Be₂⁷⁺ at a bond length of 4, lowest δu state: a short moment bootstrap, with its complete proof

An electron moves around two fixed nuclei on the z axis: A, of charge 4, at z = −2, and B, of charge 4, at z = 2. Its distances are a from A and b from B. E is the lowest level with angular momentum 2 about the z axis that is odd in z. In atomic units, without the constant Coulomb energy between A and B,
  H = −∇²/2 + V, with V = −4/a − 4/b.
A large variational calculation gives a computed E, which guides the searches but is not used in the proofs. The task is to bound E from both sides without a basis set, by a proof that can be checked by hand.

The configurations are |a − b| ≤ 4 ≤ a + b. Let c = (a² + b² − 16)/(2ab), the cosine of the angle between the directions to A and B. Also z = (a² − b²)/8. The lowest state is unique and has no nodes beyond those that its symmetry forces, so it is χ times a function of a and b that is symmetric in a and b, where χ = (x + iy)²z. As ∇²χ = 0, ∇²(χf) = χΔf, where Δf = ∇²f + 2∇χ·∇f/χ. Then
  |∇a|² = 1, |∇b|² = 1, ∇a·∇b = c, Δa = 4/(az) + 8/a, Δb = 8/b − 4/(bz).

Let ψ be the lowest state, ⟨X⟩ the mean of X with weight |ψ|², and g = ∇ ln(ψ/χ). For any function f, ⟨f(H − E)⟩ = 0, which after integrating by parts reads
  ⟨f|g|²/2 + f(V − E) − Δf/4⟩ = 0.
For any vector field Y, integrating by parts gives
  ⟨Y·g + div Y/2⟩ = 0,
where div includes the weight |χ|², so that div(h∇v) = ∇h·∇v + hΔv. Here Y and ∇f must stay bounded near the charges, have no jumps, and grow at most like a power, so that no boundary term is left. The bootstrap keeps a few of these identities, forgets that they come from a wave function, and allows any probability distribution of the configuration and of g that satisfies them. The bound is the lowest energy of any allowed distribution. An identity that this distribution already satisfies can't improve it alone. One that it violates may not either, if other distributions tie with it. To prove a bound, add the identities with multipliers, so that f and Y become sums. Completing the square in g gives
  ⟨f(V − E) − Δf/4 + div Y/2 − |Y|²/(2f)⟩ ≤ 0, provided that f ≥ 0.
So if the function in these brackets is nowhere negative with E₀ in place of E, then (E − E₀)⟨f⟩ ≥ 0, and E ≥ E₀. “Proved” means that this was verified rigorously for all configurations by Bernstein subdivision. Proved bounds are rounded outwards, the window comes from the printed bounds, and its percentage is rounded up. Limits are for ε → 0⁺, and a vanishing probability can still add to a mean that is large there. The distributions are rounded, so they meet even the kept identities only to within about 3% of their terms.

Each round scans a list of 10 simple identities for single additions, taking each f with its matching Y. It also looks for groups, by adding all the identities up to some degree and, if they gain, dropping the least useful in turn. It sets aside additions that gain too little, are numerically doubtful, or would bring more than 6 new identities or 9 in all. Of the rest it keeps the one with the largest estimate of ln(old gap/new gap)/(n + 1), even if another has a better bound. Here n is the number of identities added, and the gap is to the computed E. Any other additions shown are picked afterwards, and only if their bounds are worse and don't nearly tie. The tests on the distributions also come afterwards, and play no part in the choice.

Start with (1) and (2):
  (1) f = 1: ⟨|g|²⟩/2 − 4⟨1/a⟩ − 4⟨1/b⟩ − E = 0.
  (2) Y = ∇a + ∇b: ⟨∇a·g⟩ + ⟨∇b·g⟩ + 2⟨1/(az)⟩ − 2⟨1/(bz)⟩ + 4⟨1/a⟩ + 4⟨1/b⟩ = 0.
With f = 1 and Y = 1.34∇a + 1.34∇b, E ≥ −3.6 is proved.
The allowed distribution with the lowest energy is about this one (computed), which no wave function has:
  probability 1 at a = 1/ε + 4, b = 1/ε (far away, on the axis, on the side of B), with g = −1.34∇a − 1.34∇b
  probability 1.8ε at a = 4 + ε, b = ε (at B), with g = −1.34∇a − 1.34∇b

Round 1. Some of the candidate identities, tested on this distribution with E = −3.6:
  (3) f = a + b: ⟨(a + b)|g|²⟩/2 − ⟨1/(az)⟩ + ⟨1/(bz)⟩ − 2⟨1/a⟩ − 2⟨1/b⟩ − 8 − 4⟨a/b⟩ − 4⟨b/a⟩ − E⟨a + b⟩ = 0.
    Here the left side tends to +∞.
  (4) Y = a∇b + b∇a: ⟨b∇a·g⟩ + ⟨a∇b·g⟩ − 2⟨a/(bz)⟩ + 2⟨b/(az)⟩ + 4⟨a/b⟩ + 4⟨b/a⟩ + ⟨c⟩ = 0.
    Here the left side tends to −∞.
  (5) f = ab: ⟨ab|g|²⟩/2 + ⟨a/(bz)⟩ − ⟨b/(az)⟩ − 2⟨a/b⟩ − 2⟨b/a⟩ − 4⟨a⟩ − 4⟨b⟩ − ⟨c⟩/2 − E⟨ab⟩ = 0.
    Here the left side tends to +∞.
  (6) Y = ab∇a + ab∇b: ⟨ab∇a·g⟩ + ⟨ab∇b·g⟩ − 2⟨a/z⟩ + 2⟨b/z⟩ + ⟨a(9 + c)⟩/2 + ⟨b(9 + c)⟩/2 = 0.
    Here the left side tends to −∞.
Adding identities to those kept so far would give (computed):
  (3) and (4): E ≥ −1.76
  (5) and (6): E ≥ −2.70
Keep (3) and (4). Leaving one of them out would give, for example (computed):
  (3) alone: E ≥ −2.67
With none left out, the optimum is near f = 1 + 1.19a + 1.19b and Y = (3.19 + 1.72b)∇a + (3.19 + 1.72a)∇b. To more digits, its bound is −1.758.
The search goes on, and adds identities in two more rounds. A short proof is then sought for each round in turn, from the last back, and this is the latest round that gives one. The best bound proved along the way, by Bernstein subdivision, is E ≥ −1.7229, with f = 1 − 0.037a − 0.037b + 0.02a² + 0.02b² and Y = (1.0162 − 0.111a + 0.032b + 0.012a² + 0.025b²)∇a + (1.0162 + 0.032a − 0.111b + 0.025a² + 0.012b²)∇b.

No short proof is found for E₀ = −1.76, so settle for E₀ = −1.78. Try larger and larger scales for the multipliers, rounding them to whole numbers one at a time and optimizing the rest again. The shortest proof found has f = 6 + 7a + 7b and Y = (19 + 10b)∇a + (19 + 10a)∇b. Then
  Δf = 28/(az) − 28/(bz) + 56/a + 56/b
  div Y = 76/(az) − 76/(bz) − 40a/(bz) + 152/a + 40b/(az) + 152/b + 80a/b + 80b/a + 20c
  |Y|² = (19 + 10b)² + (19 + 10a)² + 2c(19 + 10a)(19 + 10b)
  U = f(V − E₀) − Δf/4 + div Y/2 = 31/(az) − 31/(bz) − 20a/(bz) + 38/a + 20b/(az) + 38/b − 45.32 + 12a/b + 12b/a + 12.46a + 12.46b + 10c
No term of f is negative, so it remains to show that 2fU ≥ |Y|². Multiply by D = 25ab(a + b), which is positive:
  2DU = −12400 − 12000a − 12000b + 1900a² + 3800ab + 1900b² + 850a³ − 1416a²b − 1416ab² + 850b³ + 623a³b + 1246a²b² + 623ab³
  D|Y|² = −144400a − 144400b − 76000a² − 152000ab − 76000b² + 9025a³ − 12925a²b − 12925ab² + 9025b³ + 4750a⁴ + 19000a³b + 28500a²b² + 19000ab³ + 4750b⁴ + 5000a⁴b + 5000a³b² + 5000a²b³ + 5000ab⁴
  N = D(2fU − |Y|²) = −74400 − 14400a − 14400b + 3400a² + 6800ab + 3400b² + 9375a³ + 44329a²b + 44329ab² + 9375b³ + 1200a⁴ − 19224a³b − 40848a²b² − 19224ab³ + 1200b⁴ − 639a⁴b + 8083a³b² + 8083a²b³ − 639ab⁴
Using the symmetry, put a = 2 + 2v + w and b = 2 − 2v + w, with 0 ≤ v ≤ 1 and w ≥ 0. Then
  N = 27744 + 44864w + 161856v² + 3584w² − 266720v²w + 87760w³ + 640000v⁴ − 452928v²w² + 71984w⁴ + 320000v⁴w − 139552v²w³ + 14888w⁵
Rounding each coefficient down gives N ≥ 500Q, where
  Q = 54 + 88w + 320v² + 7w² − 540v²w + 174w³ + 1280v⁴ − 920v²w² + 142w⁴ + 640v⁴w − 280v²w³ + 28w⁵
    Its terms come closest to cancelling near v² = 1, w = 1.8, so try simple squares, including some that are small there, and choose among them by linear programming:
    = (130 + 27w)(w² − 3v²)² + 80v²(2 − w)² + 9w(3 − 4v²)² + 55w(w − 2v²)² + 2w(1 − v²)(2 + 59w²) + 54 + 3w + 7w² + w³ + 110v⁴ + 12w⁴ + 33v⁴w + w⁵
In the final forms, every term is a product of squares and of factors that are nonnegative in the allowed ranges, so N ≥ 0 everywhere, and E ≥ −1.78.

For an upper bound, try ψ = χP exp(−S), with S = α(a + b) and P a polynomial. With the parameters optimized (computed), a constant polynomial gives −1.6843.
For one more term in it, eight candidates are tried. The best, and a few of those that do clearly worse, would give:
  a + b: −1.6843
  (a − b)²: −1.7099
  ab: −1.6875
  (a − b)⁴: −1.7073
Keep (a − b)².

Take S = 12(a + b)/13 and P = 14 + (a − b)². By the variational principle E ≤ ⟨WP² + |∇P|²/2⟩/⟨P²⟩, where ⟨X⟩ is now the mean of X with weight |χ|² exp(−2S). Here
  W = V + ΔS/2 − |∇S|²/2 = 24/(13az) − 24/(13bz) − 4/(13a) − 4/(13b) − 144(1 + c)/169
  P² = 196 + 28a² − 56ab + 28b² + a⁴ − 4a³b + 6a²b² − 4ab³ + b⁴
  |∇P|²/2 = 4a² − 8ab + 4b² − 4a²c + 8abc − 4b²c
Put a = 2(λ + μ) and b = 2(λ − μ). The volume element times |χ|² is proportional to λ²μ²(1 − μ²)²(λ² − 1)²(λ² − μ²), with μ from −1 to 1 and λ from 1 to ∞. Every integrand is then a polynomial times exp(−kλ), and the integrals Aₙ of λⁿ exp(−kλ) obey Aₙ = A₀ + nAₙ₋₁/k.
With the exact means, ⟨P²⟩ ≈ 372.102 and ⟨WP² + |∇P|²/2⟩ ≈ −636.220, which proves E ≤ −1.7098.

Together, −1.78 ≤ E ≤ −1.7098, a window of 0.0702. The continuum for this symmetry starts at 0, so the state is bound, and the window is at most 4.2% of its binding energy.